Lowest level of a polyomino of 14 squares with free, attractive and repulsive walls

· · A B C
· D E F ·
G H I J ·
K L M N ·

In the union of these 14 unit squares, a particle has the energy ∫|∇ψ|² + ∮αψ², so that ∂ψ/∂n + αψ = 0 on the boundary. Here α = 0.5 along the top of G, the top of D and the right of C; α = −1 along the left of D, the right of FJN and the bottom of C; and α = 0 (free, or Neumann) on every other wall. Bound the lowest eigenvalue λ, in the continuum, and decide its sign. Also bound s = ∫ψ² over the walls with α = −1, for the normalized ground state.

Bounds are rounded outwards (lower ones down, upper ones up). Gaps and the bounds on s come from the printed numbers.

A constant ψ gives λ ≤ (0.5×3 − 1×5)/14 = −1/4. Along a straight run of squares, the energy per unit probability is at least the lowest level of an interval with the same length and end coefficients.

direction | runs | length | α at the ends | level ≥
along x | ABC | 3 | 0, 0.5 | 0.1085
along x | DEF | 3 | −1, −1 | −1.1691
along x | GHIJ, KLMN | 4 | −1, 0 | −1.0014
along y | AEIM, BFJN | 4 | 0, 0 | 0
along y | C | 1 | −1, 0 | −1.4393
along y | DHL | 3 | 0, 0.5 | 0.1085
along y | GK | 2 | 0, 0.5 | 0.1850

No square's two runs are cheaper than C's, so slicing gives λ ≥ −1.3308.

From above, try a piecewise bilinear ψ with these corner values:

 ·  ·  2  3  3  3
 ·  2  2  3  6  5
 1  1  2  5 12  ·
 1  1  2  6 16  ·
 1  1  2  6 17  ·

Summed over A to N, ∫|∇ψ|² = (6 + 36 + 40 + 4 + 34 + 262 + 0 + 6 + 76 + 480 + 0 + 6 + 96 + 664)/6 = 285 and ∫ψ² = (228 + 522 + 670 + 112 + 340 + 1648 + 36 + 84 + 544 + 3660 + 36 + 84 + 624 + 4888)/36 = 1123/3. The integral of ψ² is 1759/3 where α = −1 and 64/3 where α = 0.5. So λ ≤ −872/1123 ≤ −0.7764.

Hersch's method gives each shared edge its own number p, and adds p∫ψ² over that edge to the energy on one side and −p∫ψ² on the other, which changes nothing in total. Each square then separates into intervals with these Robin coefficients at their ends (α at walls), and λ is at least the lowest square's level. The table gives each interval's two coefficients and its ground state, with rounded constants and coordinates measured within the square, and adds up the exact levels, each rounded down.

square | x ends: ground state | y ends: ground state | level ≥
A | (0, −0.539): cosh(0.807x) | (−0.208, 0): cosh(0.472(1−y)) | −0.6513 − 0.2233 = −0.8746
B | (0.539, −0.124): cos(0.552x − 0.77) | (−0.864, 0): cosh(1.09(1−y)) | 0.3050 − 1.1798 = −0.8748
C | (0.124, 0.5): cos(0.751x − 0.16) | (−1, 0): cosh(1.20(1−y)) | 0.5640 − 1.4393 = −0.8753
D | (−1, −0.473): cosh(1.34(1−x) − 0.37) | (0.49, 0.5): cos(0.956y − 0.47) | −1.7887 + 0.9134 = −0.8753
E | (0.473, −0.78): cosh(0.865x + 0.61) | (−0.274, 0.208): cosh(0.355(1−y) + 0.67) | −0.7491 − 0.1258 = −0.8749
F | (0.78, −1): cosh(1.04x + 0.98) | (−0.338, 0.864): sin(0.446(1−y) + 0.48) | −1.0737 + 0.1986 = −0.8751
G | (0, −0.954): cosh(1.16x) | (0.042, 0.5): cos(0.689y − 0.061) | −1.3487 + 0.4744 = −0.8743
H | (0.954, −0.628): sinh(0.497x + 0.58) | (−0.056, −0.49): cosh(0.793y − 0.071) | −0.2468 − 0.6285 = −0.8753
I | (0.628, −0.946): cosh(1.01x + 0.73) | (−0.1, 0.274): cos(0.372y + 0.26) | −1.0129 + 0.1384 = −0.8745
J | (0.946, −1): cosh(1.01x + 1.7) | (−0.139, 0.338): cos(0.377y + 0.35) | −1.0172 + 0.1424 = −0.8748
K | (0, −0.659): cosh(0.912x) | (0, −0.042): cosh(0.206y) | −0.8325 − 0.0426 = −0.8751
L | (0.659, −0.913): cosh(0.964x + 0.84) | (0, 0.056): cos(0.234y) | −0.9300 + 0.0549 = −0.8751
M | (0.913, −0.975): cosh(0.985x + 1.6) | (0, 0.1): cos(0.311y) | −0.9711 + 0.0967 = −0.8744
N | (0.975, −1): cosh(1.00x + 2.1) | (0, 0.139): cos(0.364y) | −1.0079 + 0.1327 = −0.8752

Hence λ ≥ −0.8753, set by C, D and H. Subdividing tightens this. Each row below uses the optimal p on its grid for the lower bound, and Rayleigh–Ritz with piecewise biquadratic functions for the upper one. The best trial state's kinetic energy is 0.949. Graded parts grow as 1:3:5:… from both ends.

parts per side | numbers p | functions | lower | upper | gap/kinetic energy | time
1 | 19 | 75 | −0.8749 | −0.8652 | 1.0% | 9 ms
2 equal | 94 | 261 | −0.8702 | −0.8670 | 0.34% | 20 ms
4 graded | 412 | 969 | −0.86842 | −0.86750 | 0.097% | 50 ms
8 graded | 1720 | 3729 | −0.86782 | −0.86757 | 0.026% | 0.2 s
16 graded | 7024 | 14625 | −0.867651 | −0.867590 | 0.0064% | 0.7 s

The attraction pulls λ below zero, which the constant trial state is the first to prove.

If α = −1 is changed to β, the old ground state shows that the new level is at most −0.867590 + (β + 1)s.

β | lower | upper | hence
−1.5 | −2.0633 | −2.0631 | s ≤ 2.40
−1.1 | −1.0629 | −1.0627 | s ≤ 1.96
−0.9 | −0.69465 | −0.69453 | s ≥ 1.72
−0.5 | −0.20770 | −0.20761 | s ≥ 1.31

The best biquadratic trial state has s = 1.84, with 93.7% along the right of FJN, 5.4% along the bottom of C and 0.9% along the left of D.